Effective mass along ∇x from the ground state's density, in a base-centred monoclinic lattice with space group Cc

In the infinite continuum, H = −∇² + (∇²√ρ)/√ρ has ground state √ρ, where

ρ = 1 + 0.4 C₁ − 0.6 C₂ + 0.25 C₃
C₁ = sin x cos y
C₂ = sin(x − z) sin y
C₃ = sin 2x

The coordinates are the phases of the reciprocal basis vectors, in which ∇² = ∂x² + 0.5∂x∂z + 1.25∂y² + 1.5∂z². For small k along ∇x the lowest band is φ|k|². Bound φ = m/m*, which is also a mean-field condensate's superfluid fraction at this density.

Bounds and percentage ranges are rounded outwards (lower limits down, upper ones up). Percentages come from the printed numbers.

For periodic u, the state √ρ exp(iκ(x + u)) has energy κ²J, where J = ⟨ρ|∇(x + u)|²⟩ is a mean over the cell. The best u is exact to order κ², so φ = min J. Subdividing the cell proves 0.07 ≤ ρ ≤ 1.93, so φ ≥ 0.07. By Cauchy–Schwarz, any conserved current also gives a lower bound. A uniform one gives φ ≥ 1/⟨1/ρ⟩ ≥ 0.77. At fixed x, ρ averages to 1 + 0.25 sin 2x, so the best u(x) gives the harmonic mean of that, φ ≤ 0.969.

Any u has a residual r = ∇·ρ∇(x + u), and correcting it would lower J by exactly ⟨r (−∇·ρ∇)⁻¹ r⟩. Replacing ρ there by its extremes puts the minimum between J − R/0.07 and J − R/1.93, where R = ⟨r (−∇²)⁻¹ r⟩. These 14 waves are needed, with −∇²f = tf:

wave | t | mean square
f₁ = cos x cos y | 2.25 | 1/4
f₂ = cos(x − z) sin y | 3.25 | 1/4
f₃ = cos 2x | 4 | 1/2
f₄ = sin x cos y | 2.25 | 1/4
f₅ = sin 2x | 4 | 1/2
f₆ = sin(x + z) sin y | 4.25 | 1/4
f₇ = sin 2y sin z | 6.5 | 1/4
f₈ = sin(2x − 2z) | 8 | 1/2
f₉ = sin 2x cos 2y | 9 | 1/4
f₁₀ = sin(2x − z) sin 2y | 9.5 | 1/4
f₁₁ = sin 3x cos y | 10.25 | 1/4
f₁₂ = sin(3x − z) sin y | 10.25 | 1/4
f₁₃ = sin(2x − 2z) cos 2y | 13 | 1/4
f₁₄ = sin 4x | 16 | 1/2

∇x·∇C₁ = f₁, ∇x·∇C₂ = 0.75 f₂ and ∇x·∇C₃ = 2 f₃. So u = 0 has r = 0.4 f₁ − 0.45 f₂ + 0.5 f₃ and R = 0.4²×(1/4)/2.25 + 0.45²×(1/4)/3.25 + 0.5²×(1/2)/4 ≈ 0.06460, giving 0.077 ≤ φ ≤ 0.967, which gains nothing from below. Next vary u in f₁, f₂ and f₃.

−∇·(C₁∇f₁) = (1/2) f₅ + (9/8) f₉
−∇·(C₂∇f₁) = −(11/16) f₇ + (17/16) f₁₀
−∇·(C₃∇f₁) = (1/8) f₄ + (17/8) f₁₁
−∇·(C₁∇f₂) = (15/16) f₇ + (21/16) f₁₀
−∇·(C₂∇f₂) = f₈ − (13/8) f₁₃
−∇·(C₃∇f₂) = (7/8) f₆ + (19/8) f₁₂
−∇·(C₁∇f₃) = −f₄ + 3 f₁₁
−∇·(C₂∇f₃) = −(5/4) f₆ + (11/4) f₁₂
−∇·(C₃∇f₃) = 4 f₁₄

With coefficients c₁, c₂ and c₃, J = 1 − 0.2 c₁ + 0.225 c₂ − 0.5 c₃ + 0.5625 c₁² + 0.8125 c₂² + 2 c₃². Near its minimum, u = 0.18 f₁ − 0.14 f₂ + 0.12 f₃ has J ≈ 0.93545 and
r = −0.005 f₁ + 0.005 f₂ + 0.02 f₃ + 0.042375 f₄ − 0.036 f₅ − 0.059375 f₆ − 0.02175 f₇ − 0.084 f₈ − 0.081 f₉ + 0.18825 f₁₀ − 0.239625 f₁₁ + 0.281125 f₁₂ + 0.1365 f₁₃ − 0.12 f₁₄.
Then R ≈ 0.006334 (its largest parts being 30% from f₁₂, 22% from f₁₁ and 15% from f₁₀), so 0.844 ≤ φ ≤ 0.933. The best u has the symmetry of ∇x·∇ρ, and all such waves up to a cutoff give:

symmetrized waves in u | J ≤ | φ ≥ | φ ≤ | width/(1 − φ) | time
6 with t ≤ 4 | 0.936 | 0.846 | 0.932 | 117% | 1 ms
15 with t ≤ 7.25 | 0.935 | 0.849 | 0.932 | 113% | 0.9 ms
35 with t ≤ 12.25 | 0.930 | 0.904 | 0.929 | 34% | 1 ms
80 with t ≤ 23 | 0.9272 | 0.9203 | 0.9270 | 9.1% | 2 ms
180 with t ≤ 37.25 | 0.9266 | 0.9248 | 0.9265 | 2.3% | 4 ms
403 with t ≤ 63.5 | 0.92636 | 0.92602 | 0.92635 | 0.45% | 12 ms

So 1.07950 ≤ m*/m ≤ 1.07990. The table's percentages take 1 − φ as 0.07365. Second order in ρ − 1 gives 1 − 0.06460, which is provably too high, by 12% to 13% of 1 − φ. Along ∇y, φ lies in [0.9373, 0.9374], so that direction is lighter. Along ∇z, φ lies in [0.9660, 0.9661], so that direction is lighter.

Changing the modulation gives:

ρ | second order | certified φ
1 + 0.2 C₁ − 0.3 C₂ + 0.125 C₃ | 0.9838 | [0.9834, 0.9835]
1 − 0.6 C₂ + 0.25 C₃ | 0.9532 | [0.9485, 0.9486]
1 + 0.4 C₁ + 0.25 C₃ | 0.9510 | [0.9481, 0.9482]
1 + 0.4 C₁ − 0.6 C₂ | 0.9666 | [0.9642, 0.9643]